Building a superpotential for the soft-core Coulomb potential, one function at a time

In the continuum in three dimensions, H = −½∇² + V(r) in atomic units, with V(r) = −1/√(r² + 4). Bound the lowest level E with ℓ = 3 and with ℓ = 6 by factorizing H. Errors are relative to the binding energy.

Bounds are rounded outwards (lower ones down, upper ones up). Errors come from the printed numbers, unless stated otherwise; those marked "under" are worst cases, rounded up.

For ℓ = 3 and any φ(r), let A = d/dr − 4/r + φ. On reduced radial functions H = ½A†A + L, where L = V + ½(φ′ + 8φ/r − φ²), so E ≥ inf L (Barta), as A†A ≥ 0. If the solution of Au = 0 has a finite norm and energy, it gives the upper bound ⟨L⟩. Maximizing inf L is a convex problem. Of 27 candidate terms, each step adds the one that does best and can be rounded and proved in interval arithmetic, with near ties going to the shorter formula. A few of the others, picked by rank, are compared with it, using unrounded and uncertified optima. The tables give each step's bounds, L at a few radii, and the time to round and prove the lower bound. Errors are measured from the middle of the node count's interval.

1. Alone, a constant leaves an error of 0.72%. Using 1/(50 + r) instead would make it 9.7 times as large, and using e^(−0.02r) instead would make it 12 times as large. With φ = 0.244, L = 0.976/r − 0.029768 − 1/√(4 + r²) ≥ −0.03079, tightest at r ≈ 16. Here u = r⁴ exp(−0.244r).
2. Adding r/√(25 + r²) removes 95% of the error. That gain would be 89% as large with e^(−0.2r), 61% with r/(400 + r²) and under 1% with 1/r. With φ = 0.163 + 0.083r/√(25 + r²), L = 0.652/r − 0.0132845 − 1/√(4 + r²) + 0.3735/√(25 + r²) − 0.013529r/√(25 + r²) − 0.0034445r²/(25 + r²) − 0.0415r²/(25 + r²)^(3/2) ≥ −0.030581, tightest at r ≈ 19. Here u = r⁴ exp(−0.163r − 0.083√(25 + r²)).
3. Adding r e^(−0.0025r²) removes 62% of the error. That gain would be 97% as large with r e^(−0.1r), 80% with r/(2500 + r²) and under 1% with 1/r. With φ = 0.1633 + 0.08312r/√(25 + r²) − 0.000051r e^(−0.0025r²), φ′ = 2.078/(25 + r²)^(3/2) + 0.000000255(r² − 200)e^(−0.0025r²) and L ≥ −0.0305738, tightest at r ≈ 17 and 33.

A validated node count gives −0.0305693744 < E < −0.0305693742.
step | lower | error | upper | error | L(7) | L(12) | L(18) | L(25) | L(40) | time
1 | −0.03079 | 0.72% | −0.0305627 | 0.022% | −0.02770 | −0.03063 | −0.03076 | −0.03060 | −0.03034 | 10 ms
2 | −0.030581 | 0.038% | −0.030569340 | 0.00011% | −0.030568 | −0.030563 | −0.030581 | −0.030571 | −0.030518 | 60 ms
3 | −0.0305738 | 0.014% | −0.030569342 | 0.00011% | −0.0305548 | −0.0305690 | −0.0305734 | −0.0305719 | −0.0305699 | 0.1 s

Refitting without one term multiplies the final unrounded error by 11000 (a constant), 46 (r/√(25 + r²)) and 2.6 (r e^(−0.0025r²)). At step 3 the dual optimum (uncertified), the lowest-energy distribution that these terms can't rule out, puts probabilities 0.095, 0.755 and 0.150 at r ≈ 8.20, 17.0 and 32.6. Its ⟨r⟩ ≈ 18.5 and ⟨V⟩ ≈ −0.0600 compare with the true 18.5 and −0.0599.

For ℓ = 6, L = V + ½(φ′ + 14φ/r − φ²).

1. Alone, a constant leaves an error of 0.042%. Using 1/(200 + r) instead would make it 68 times as large, and using e^(−0.005r) instead would make it 84 times as large. With φ = 0.1425, L = 0.9975/r − 0.010153125 − 1/√(4 + r²) ≥ −0.0101872, tightest at r ≈ 49. Here u = r⁷ exp(−0.1425r).
2. Adding r/√(400 + r²) removes 96% of the error. That gain would be 94% as large with e^(−0.05r). With φ = 0.13955 + 0.003108r/√(400 + r²), L = 0.97685/r − 0.00973710125 − 1/√(4 + r²) + 0.02331/√(400 + r²) − 0.0004337214r/√(400 + r²) − 0.000004829832r²/(400 + r²) − 0.001554r²/(400 + r²)^(3/2) ≥ −0.01018305, tightest at r ≈ 37 and 64. Here u = r⁷ exp(−0.13955r − 0.003108√(400 + r²)).

A validated node count gives −0.0101828782 < E < −0.0101828781.
step | lower | error | upper | error | L(20) | L(39) | L(51) | L(67) | L(90) | time
1 | −0.0101872 | 0.042% | −0.010182865 | 0.00013% | −0.010030 | −0.0101836 | −0.0101871 | −0.0101838 | −0.0101782 | 20 ms
2 | −0.01018305 | 0.0017% | −0.01018287796 | under 3×10⁻⁶% | −0.0101589 | −0.01018303 | −0.01018301 | −0.01018305 | −0.01018281 | 80 ms

At step 2 the dual optimum (uncertified), the lowest-energy distribution that these terms can't rule out, puts probabilities 0.416 and 0.584 at r ≈ 36.9 and 64.4. Its ⟨r⟩ ≈ 53.0 and ⟨V⟩ ≈ −0.0203 compare with the true 52.7 and −0.0203.

These factorizations alone put the excitation energy between 0.0203862 and 0.0203910.